Extended Bose–Hubbard model on the tetragonal lattice at fixed chemical potential: moment bootstrap

Each site of the infinite tetragonal lattice (square layers directly above one another) holds any number of bosons, n = b†b. A site has 4 in-plane bonds and 2 interlayer bonds.
H = −Σ_in-plane (b_i†b_j + h.c.) − 0.1 Σ_interlayer (b_i†b_j + h.c.) + Σ_in-plane n_i n_j + 0.1 Σ_interlayer n_i n_j + 3 Σ n_i(n_i − 1) − (9/2) Σ n_i.
Bound e, the lowest energy per site over all particle numbers.

Bounds and proved ranges are rounded outwards (lower ends down, upper ends up). Gaps come from the rounded bounds.

For a first lower bound, dropping (b_i − b_j)†(b_i − b_j) ≥ 0 and n_i n_j ≥ 0 from every bond leaves 3n(n − 1) − 8.7n on each site. For n = 0, 1, 2, … this convex function starts 0, −8.7, −11.4, −8.1, 1.2, so e ≥ −11.4.

Trial states give the upper bounds −4.540 from a mean-field product with ⟨n⟩ = 1.00 and |⟨b⟩| = 0.94; −4.644 from a product of clusters of 4 sites.

The bootstrap works with the moments of a large periodic lattice's ground state, which stays a ground state when averaged over the space group, complex conjugation and the global phase. Let 1 be a neighbour of site 0 across an in-plane bond and 2 be a neighbour across an interlayer bond, and average over the choices. Then
e = −(9/2)⟨n⟩ + 3⟨b†²b²⟩ − 4⟨b₀†b₁⟩ − 0.2⟨b₀†b₂⟩ + 2⟨n₀n₁⟩ + 0.1⟨n₀n₂⟩.
Minimizing this under constraints that the ground state obeys gives a lower bound. For any operators O, the matrix ⟨O†O′⟩ is positive (positivity), and ⟨[H, O]⟩ = 0 (stationarity). As no O can lower the energy, the matrix G(O, O′) = ½⟨O†[H, O′] + O′†[H, O]⟩ is positive too (stability). For example,
G(b, b) = (9/2)⟨n⟩ − 6⟨b†²b²⟩ + 4⟨b₀†b₁⟩ + 0.2⟨b₀†b₂⟩ − 4⟨n₀n₁⟩ − 0.2⟨n₀n₂⟩
G(b†, b†) = −9/2 + 11.7⟨n⟩ + 6⟨b†²b²⟩ − 4⟨b₀†b₁⟩ − 0.2⟨b₀†b₂⟩ + 4⟨n₀n₁⟩ + 0.2⟨n₀n₂⟩
G(n, n) = 4⟨b₀†b₁⟩ + 0.2⟨b₀†b₂⟩
G(b², b²) = 3⟨b†²b²⟩ − 12⟨b†³b³⟩ + 8⟨b₀†²b₀b₁⟩ + 0.4⟨b₀†²b₀b₂⟩ − 8⟨b₀†²b₁†b₀²b₁⟩ − 0.4⟨b₀†²b₂†b₀²b₂⟩
G(b†b², b†b²) = −(3/2)⟨b†²b²⟩ − (27/2)⟨b†³b³⟩ − 6⟨b†⁴b⁴⟩ + 8⟨b₀†²b₀b₁⟩ + 0.4⟨b₀†²b₀b₂⟩ − 4⟨b₀†²b₁†b₀²b₁⟩ − 0.2⟨b₀†²b₂†b₀²b₂⟩ + 4⟨b₀†³b₀²b₁⟩ + 0.2⟨b₀†³b₀²b₂⟩ − 4⟨b₀†³b₁†b₀³b₁⟩ − 0.2⟨b₀†³b₂†b₀³b₂⟩
G(b†², b†²) = −6 + 76.8⟨n⟩ + 69⟨b†²b²⟩ + 12⟨b†³b³⟩ − 16⟨b₀†b₁⟩ − 0.8⟨b₀†b₂⟩ + 32⟨n₀n₁⟩ + 1.6⟨n₀n₂⟩ − 8⟨b₀†²b₀b₁⟩ − 0.4⟨b₀†²b₀b₂⟩ + 8⟨b₀†²b₁†b₀²b₁⟩ + 0.4⟨b₀†²b₂†b₀²b₂⟩
G(b, b†b²) = −(3/2)⟨b†²b²⟩ − 6⟨b†³b³⟩ + 4⟨b₀†²b₀b₁⟩ + 0.2⟨b₀†²b₀b₂⟩ − 4⟨b₀†²b₁†b₀²b₁⟩ − 0.2⟨b₀†²b₂†b₀²b₂⟩

The first rung is positivity for the operators 1, b₀², b₀³, and b, b† and n on site 0 and its 6 neighbours. Later rungs add stationarity and stability, which grow with the moments in use, and these groups of operators with their adjoints (not counting any that the first rung has):
hops (12 operators): b_i†b_j, n_j on bonds at site 0
far (36 operators): b within two steps
cubics (62 operators): b_i, n_i b_i, n_i b_j, b_i†b_j² on the hops' bonds
pairs (25 operators): b_i², b_i b_j there
quartics (37 operators): b_i†²b_i², b_i†²b_i b_j, n_i n_j there
integers: ⟨O†(n₀ − m)(n₀ − m − 1)O′⟩ is positive, for m = 0…3 and O of degree 2 or less
Each dual certificate is checked in interval arithmetic. Its residual is controlled by a priori bounds ⟨b†ᵏbᵏ⟩ ≤ 2.5, 3.6, 4.2, 4.8, … for k = 1, 2, …, which follow from G(bᵏ, bᵏ) ≥ 0.

Each row keeps the earlier constraints. Where there was a choice, the first column shows the gap that each candidate would leave, and the best was taken. Gaps to −4.644 are relative to the size of the best trial state's hopping energy, which is 3.72.
gap if added | added | moments | largest matrix | e ≥ | gap | seconds (other candidates excluded)
– | first rung | 15 | 8 | −6.711 | 56% | 0.02
– | stationarity and stability | 46 | 8 | −6.711 | 56% | 0.02
hops 16%, far 56%, cubics 25%, pairs 56%, quartics 53%, integers 53% | hops | 197 | 20 | −5.235 | 16% | 0.1
far 16%, cubics 12%, pairs 13%, quartics 11%, integers 16% | quartics | 433 | 57 | −5.068 | 11% | 0.4
far 11%, cubics 10%, pairs 11%, integers 11% | cubics | 1329 | 57 | −5.030 | 10% | 4
far 8.0%, pairs 10%, integers 10% | far | 2025 | 57 | −4.942 | 8.0% | 11
pairs 8.0%, integers 8.0% | integers | 2025 | 57 | −4.940 | 8.0% | 11
– | pairs | 2025 | 57 | −4.936 | 7.8% | 13
The last rung has 108 stationarity equations. Its gap is 13% without stability, 12% without hops, 11% without cubics, 10% without far, 9.5% without quartics, 8.1% without stationarity, 8.0% without integers and 8.0% without pairs.

Some optimal moments of the first and last rungs follow. They are uncertified, and quantities at an optimum use their unrounded values. Extremizing a moment on the last rung, with the energy held below the best trial state's, proves a range for it. A dash marks a first-rung moment that isn't in e, or a range that wasn't calculated.
moment | first rung | last rung | proved range
⟨n⟩ | 1.15 | 1.02 | 0.90 to 1.13
⟨b†²b²⟩ | 0.17 | 0.52 | 0.31 to 0.71
⟨b₀†b₁⟩ | 1.15 | 0.93 | 0.72 to 1.00
⟨b₀†b₂⟩ | 1.147 | 0.792 | –
⟨n₀n₁⟩ | 1.316 | 0.938 | –
⟨b†³b³⟩ | – | 0.137 | –
At the last optimum, G(b, b†b²)² ≤ G(b, b) G(b†b², b†b²) reads 0.585² ≤ 1.40 × 1.54. The bounds leave open whether the density is exactly 1. In all, −4.936 ≤ e ≤ −4.644. Fitted to the last rung's moments, the operator A ≈ b₀ + 0.4n₀b₀ − 0.4 Σ_in-plane b_j − 0.054 Σ_interlayer b_j + 0.081n₀ Σ_in-plane b_j − 0.017n₀ Σ_interlayer b_j + 0.08 Σ_in-plane n_j b_j − 0.061 Σ_interlayer n_j b_j has ⟨A†A⟩ = 0.00099 before rounding, against 1.0 for its first term alone, so its square is a nearly tight constraint.

With stationarity, stability, hops, quartics and cubics added, at other chemical potentials:
coefficient of Σ n | e ≥ | trial state's e | ⟨n⟩
−3/2 | −2.39 | −2.07 | 0.55 to 0.84
−3 | −3.60 | −3.24 | 0.71 to 0.99
−6 | −6.70 | −6.27 | 1.02 to 1.30
−15/2 | −8.59 | −8.14 | 1.17 to 1.45